Heat-bath dynamics of the paths of a 4-state Markov chain

A doubly infinite sequence of the letters a, b, c, d is a stationary Markov chain, whose transition matrix is [[2,1,1,0], [1,1,1,1], [0,3,0,1], [0,2,1,1]]/4. At rate 1 each site is redrawn given all the others. Bound the generator's gap Δ in equilibrium.

All bounds are rounded outwards (lower ones down, upper ones up). The percentage width comes from the printed bounds, as does the percentage after “at least”, which is rounded down.

Minus the generator is H = Σhᵢ, with projectors hᵢ = 1 − (conditional average over site i). In each context, with a dot for that site, the odds of a:b:c:d are
4:1:0:0 in a·a
2:1:3:0 in a·b
2:1:0:0 in a·c b·a
0:1:1:0 in a·d
1:1:3:2 in b·b
1:1:0:1 in b·c
0:1:1:1 in b·d
0:3:0:2 in c·b
0:3:0:1 in c·c c·d
0:2:3:2 in d·b
0:2:0:1 in d·c
0:2:1:1 in d·d
Elsewhere its value is forced.
The moves connect all fillings of 2 or more sites, so only constants are invariant.

Path coupling gives Δ ≥ κ if a one-site difference between two copies always heals faster, by κ, than it spreads. The same update rule extends to forbidden configurations, so the copies may pass through those. The difference heals at rate 1, and spreads at the total variation by which it shifts a neighbour's law. When the site beyond is a, b, c, d, that is:
difference | left | right | worst total
a/b | 1/2, 5/7, 2/5, 5/7 | 2/15, 2/7, 1/3, 1/3 | 22/21
a/c | 2/15, 1/3, 1/4, 1/3 | 4/5, 5/6, 2/3, 1/2 | 7/6
a/d | 4/5, 2/3, 1/4, 1/2 | 4/5, 17/42, 2/3, 1/4 | 8/5
b/c | 1/2, 3/7, 3/20, 3/7 | 2/3, 4/7, 5/12, 5/12 | 7/6
b/d | 1/3, 5/21, 3/20, 3/14 | 2/3, 1/7, 1/3, 1/6 | 1
c/d | 2/3, 1/3, 0, 1/4 | 0, 3/7, 1/12, 1/4 | 23/21
So κ = 1 − 8/5 = −3/5, which fails.

On 2 free sites (in parentheses) between fixed ones, the slowest blocks of H are
a(aa,ab,ac,ba,bb,bc,bd,cb,cd)b: [[182,−35,−105,−42,0,0,0,0,0], [−70,315,−105,0,−35,0,0,−105,0], [−70,−35,175,0,0,−70,0,0,0], [−168,0,0,348,−30,−90,−60,0,0], [0,−70,0,−30,355,−90,−60,−105,0], [0,0,−140,−30,−30,260,−60,0,0], [0,0,0,−30,−30,−90,255,0,−105], [0,−70,0,0,−35,0,0,189,−84], [0,0,0,0,0,0,−105,−126,231]]/210, characteristic polynomial x(x − 1)(x − 2)³(630x⁴ − 2520x³ + 3469x² − 1898x + 336), eigenvalues 0, 0.343, 0.750, 1, 1.25, …
b(aa,ab,ba,bb,cb,db)a: [[56,−21,−35,0,0,0], [−84,174,0,−15,−45,−30], [−70,0,105,−35,0,0], [0,−15,−70,160,−45,−30], [0,−15,0,−15,60,−30], [0,−15,0,−15,−45,75]]/105, characteristic polynomial x(x − 1)²(x − 2)(315x² − 630x + 143), eigenvalues 0, 0.261, 1 (×2), 1.74, 2
d(ba,bb,cb,db)a: [[7,−7,0,0], [−14,29,−9,−6], [0,−6,12,−6], [0,−6,−9,15]]/21, characteristic polynomial x(x − 1)(21x² − 42x + 11), eigenvalues 0, (21 − √210)/21, 1, (21 + √210)/21

A short certificate, checked exactly, is M = 0.6{h₁,h₂} + 0.4{h₂,h₃} + {h₁,h₃} + ΣᵢΣ_P aᵢ(P) Pᵢ ≥ 0, where h = ΣP, with one projector P for each context:
context | a₁, a₂, a₃ | 1 − Σa
a·a | −0.03, 0.75, 0.16 | 0.12
a·b | 0.45, 0.35, 0.08 | 0.12
a·c | 0.16, 0.65, 0.07 | 0.12
a·d | 0.05, 0.75, 0.08 | 0.12
b·a | 0.03, 0.5, 0.35 | 0.12
b·b | 0.4, 0.32, 0.16 | 0.12
b·c | 0.25, 0.37, 0.26 | 0.12
b·d | 0.15, 0.6, 0.13 | 0.12
c·b | 0.4, 0.55, −0.07 | 0.12
c·c | 0, 0.8, 0.08 | 0.12
c·d | 0, 0.6, 0.28 | 0.12
d·b | 0.25, 0.4, 0.23 | 0.12
d·c | 0.4, 0.6, −0.12 | 0.12
d·d | 0.4, 0.4, 0.08 | 0.12
The anticommutators have total weight 1 at each distance up to 2, as in H², and farther terms commute and have products ≥ 0. So the translates of M add up to at most H² − 0.12H, and Δ ≥ 0.12.

The transfer matrix on a, b, c, d is [[2,1,1,0], [1,1,1,1], [0,3,0,1], [0,2,1,1]]/4. From (4x + 1)(x − 1)(16x² − 4x − 1) = 0 its top eigenvalue is 1, with left vector (1, 2, 1, 1) and right (1, 1, 1, 1). So P(aa) = 1/10, P(ab) = 1/20, P(ac) = 1/20, P(ba) = 1/10, P(bb) = 1/10, P(bc) = 1/10, P(bd) = 1/10, P(cb) = 3/20, P(cd) = 1/20, P(db) = 1/10, P(dc) = 1/20, P(dd) = 1/20.

Upper bounds. A test function Σₓe^(ikx)uₓ gives Δ ≤ f/S, its Dirichlet form over its variance, per site. Below, [w] is 1 where the string w occurs and 0 elsewhere. For u = [a] at k = 0, f sums probability × rate × |change|² over one direction of each move that contributes: a(b→a)a 1/80 × 4/5 × 1; a(b→a)b 1/80 × 1/3 × 1; a(b→a)c 1/80 × 2/3 × 1; a(c→a)b 3/80 × 1/3 × 1; b(b→a)a 1/40 × 2/3 × 1; b(b→a)b 1/40 × 1/7 × 1; b(b→a)c 1/40 × 1/3 × 1; b(c→a)b 3/40 × 1/7 × 1; b(d→a)b 1/20 × 1/7 × 1; b(d→a)c 1/40 × 1/3 × 1. S is the Fourier sum of the covariances at all distances. The best few distinct bounds from each length of string, with k the best multiple of π/2 or π/3 for each u:
u | mean | covariance at distance 0, 1, … | k | S | f | Δ ≤
[a] | 1/5 | 4/25, 3/50, 9/400 | 0 | 492/1375 | 377/4200 | 0.251
[a] − [c] | 0 | 2/5, 1/20, 3/80 | 0 | 34/55 | 0.2515 | 0.407
[a] − [d] | 0 | 2/5, 3/20, 1/16 | 0 | 10/11 | 1741/6720 | 0.285
[b] − [c] | 1/5 | 14/25, −19/100, 19/400 | π | 102/95 | 2629/6720 | 0.365
[aa] | 1/10 | 9/100, 1/25, 3/200 | 0 | 1207/5500 | 49/600 | 0.373
[cb] | 3/20 | 51/400, −9/400, 9/1600 | π | 3/16 | 327/2800 | 109/175
Optimizing u on 2, 3, 4, 5 sites (8, 25, 77, 237 parameters, 0.2 s) gives Δ ≤ 0.229, 0.2148, 0.2140, 0.2139 at k = 0.

Lower bounds. Let εₘ be the least nonzero level of m consecutive terms with the worst fixed boundary. Terms more than 1 apart commute, so their products are ≥ 0, and ‖h‖ ≤ 1. Squaring the block and adding its translates, as Knabe did, then gives Δ ≥ (mεₘ − 1)/(m − 1). Gosset and Mozgunov's weights j(m + 1 − j) on the terms give (35/32)(ε₅ − 1/7) at m = 5. More flexibly, a semidefinite program makes Σᵢⱼhᵢhⱼ/(m − |i − j|) − γΣhᵢ/m + Y⊗1 − 1⊗Y ≥ 0 on the block, where Y acts on the excited states of m − 1 terms, within each class of strings that they connect. Over all translates Y cancels and only distant products are missing, so H² ≥ γH and Δ ≥ γ.
m | largest matrix | εₘ ≥ | that boundary | Knabe | Gosset–Mozgunov | unknowns in Y | γ | seconds
2 | 12 | 0.2610 | b…a | none | none | 29 | 0.0385 | 0.07
3 | 37 | 0.2646 | c…a | none | none | 390 | 0.195 | 0.2
4 | 114 | 0.2442 | b…a | none | 0.0526 | 4064 | 0.2093 | 16
5 | 351 | 0.2376 | b…a | 0.047 | 0.103 | – | not run | 0.3

What mattered at m = 3. Each version of that inequality is limited by a worst block state (uncertified), whose products at distance 0, 1, … add up to about the best γ, in units of its energy. With Y = 0 it has 1, 50, 49% of its energy on successive terms, whereas Y forces equal shares.
version | % of its energy in the leading contexts | products by distance | γ
Y = 0 | b·b: 38, b·a: 30, a·a: 22, d·b: 9, the rest: 1 | 1.000, −1.104, 0.002 | none
no products beyond distance 1 | b·b: 26, a·b: 18, b·a: 12, a·c: 11, the rest: 33 | 1.0000, −0.9145 | 0.0854
full | b·b: 23, a·b: 20, a·a: 14, b·a: 13, the rest: 30 | 1.000, −0.848, 0.044 | 0.195

So 0.2093 ≤ Δ ≤ 0.2139, a width of 2.2% of the upper bound. The level ε₅ exceeds Δ by at least 11%.